Anticommutation bounds for the XYZ model on a strip of 3 edge-sharing triangles

With Pauli matrices X, Y, Z on 5 sites, H is the sum of
XᵢXⱼ + 3YᵢYⱼ + 4ZᵢZⱼ on i–j = 1–2, 1–3, 2–3, 2–4, 3–4, 3–5, 4–5
Bound its lowest eigenvalue E₀.

Bounds, including those on the stars' eigenvalues, are rounded outwards (lower ones down, upper ones up). Percentages come from the printed bounds.

The 21 terms alone give E₀ ≥ −7×1 − 7×3 − 7×4 = −56. If strings P anticommute in pairs, (Σ cP)² = Σ c². Split H into such groups, and add up their minima:
  X₁X₂ + 3Y₁Y₃ + 4Z₂Z₃ ≥ −√26
  3Y₁Y₂ + 4Z₁Z₃ + X₂X₃ ≥ −√26
  4Z₁Z₂ + 3Y₂Y₃ + X₂X₄ ≥ −√26
  X₁X₃ + 4Z₃Z₄ + 3Y₃Y₅ ≥ −√26
  3Y₂Y₄ + X₃X₄ + 4Z₄Z₅ ≥ −√26
  4Z₂Z₄ + 3Y₃Y₄ + X₄X₅ ≥ −√26
  X₃X₅ ≥ −1
  4Z₃Z₅ + 3Y₄Y₅ ≥ −5
So E₀ ≥ −6×√26 − 1 − 5 ≥ −36.595.

Halving some terms between two groups does better:
  X₁X₂ + 3Y₁Y₃ + 4Z₂Z₃ ≥ −√26
  3Y₁Y₂ + X₂X₃ + 4Z₂Z₄ ≥ −√26
  2Z₁Z₂ + X₁X₃ + 1.5Y₂Y₃ ≥ −√7.25
  2Z₁Z₂ + 1.5Y₂Y₃ + X₂X₄ ≥ −√7.25
  4Z₁Z₃ + 0.5X₃X₄ + 3Y₃Y₅ ≥ −√25.25
  3Y₂Y₄ + 4Z₃Z₄ + X₄X₅ ≥ −√26
  0.5X₃X₄ + 4Z₃Z₅ + 3Y₄Y₅ ≥ −√25.25
  3Y₃Y₄ + X₃X₅ + 4Z₄Z₅ ≥ −√26
So E₀ ≥ −4×√26 − 2×√7.25 − 2×√25.25 ≥ −35.832.

Or split H into stars, each with half of each of one site's bonds. Their lowest eigenvalues are at least −5.51 for {1,5}, −7.583 for {2,4} and −9.33 for {3}, so E₀ ≥ −35.516.

From above, take a stabilizer state with X₁X₃ = Y₁Y₃ = X₂X₄ = Y₂Y₄ = −1. Then Z₁Z₃ = −X₁X₃·Y₁Y₃ = −1 and Z₂Z₄ = −X₂X₄·Y₂Y₄ = −1. The other 15 terms average 0, as each anticommutes with one of these (X₁X₂ with Y₁Y₃, Y₁Y₂ with X₁X₃, Z₁Z₂ with X₁X₃, X₂X₃ with Y₁Y₃, Y₂Y₃ with X₁X₃, Z₂Z₃ with X₁X₃, X₃X₄ with Y₁Y₃, Y₃Y₄ with X₁X₃, …). So E₀ ≤ −2×4 − 2×3 − 2×1 = −16.

Diagonalization certifies −21.10154 ≤ E₀ ≤ −21.10153. Relative to that upper bound, the groups are 70% off, the stars 68% and the stabilizer state 24%. A moment bound minimizes ⟨H⟩ requiring only ⟨O†O⟩ ≥ 0, for O in the span of 1 and:
  the 15 single Paulis (18 moments after symmetry): E₀ ≥ −30.917, 47% off
  the 21 terms, knowing only which anticommute (Lovász): E₀ ≥ −35.694, 69% off
  the terms, with their true products (48 moments): E₀ ≥ −21.900, 3.8% off
  + all strings on a site or bond (75 moments): E₀ ≥ −21.677, 2.7% off
  + products of touching terms (75 moments, 0.1 s): E₀ ≥ −21.10154, <0.001% off
  + products of any two terms (75 moments, 0.4 s): E₀ ≥ −21.10154, <0.001% off

Uncertified means of each type of term:
term | Lovász | last relaxation | a ground state
XX | −0.196 | −0.347 | −0.347
YY | −0.588 | −0.370 | −0.370
ZZ | −0.784 | −0.389 | −0.389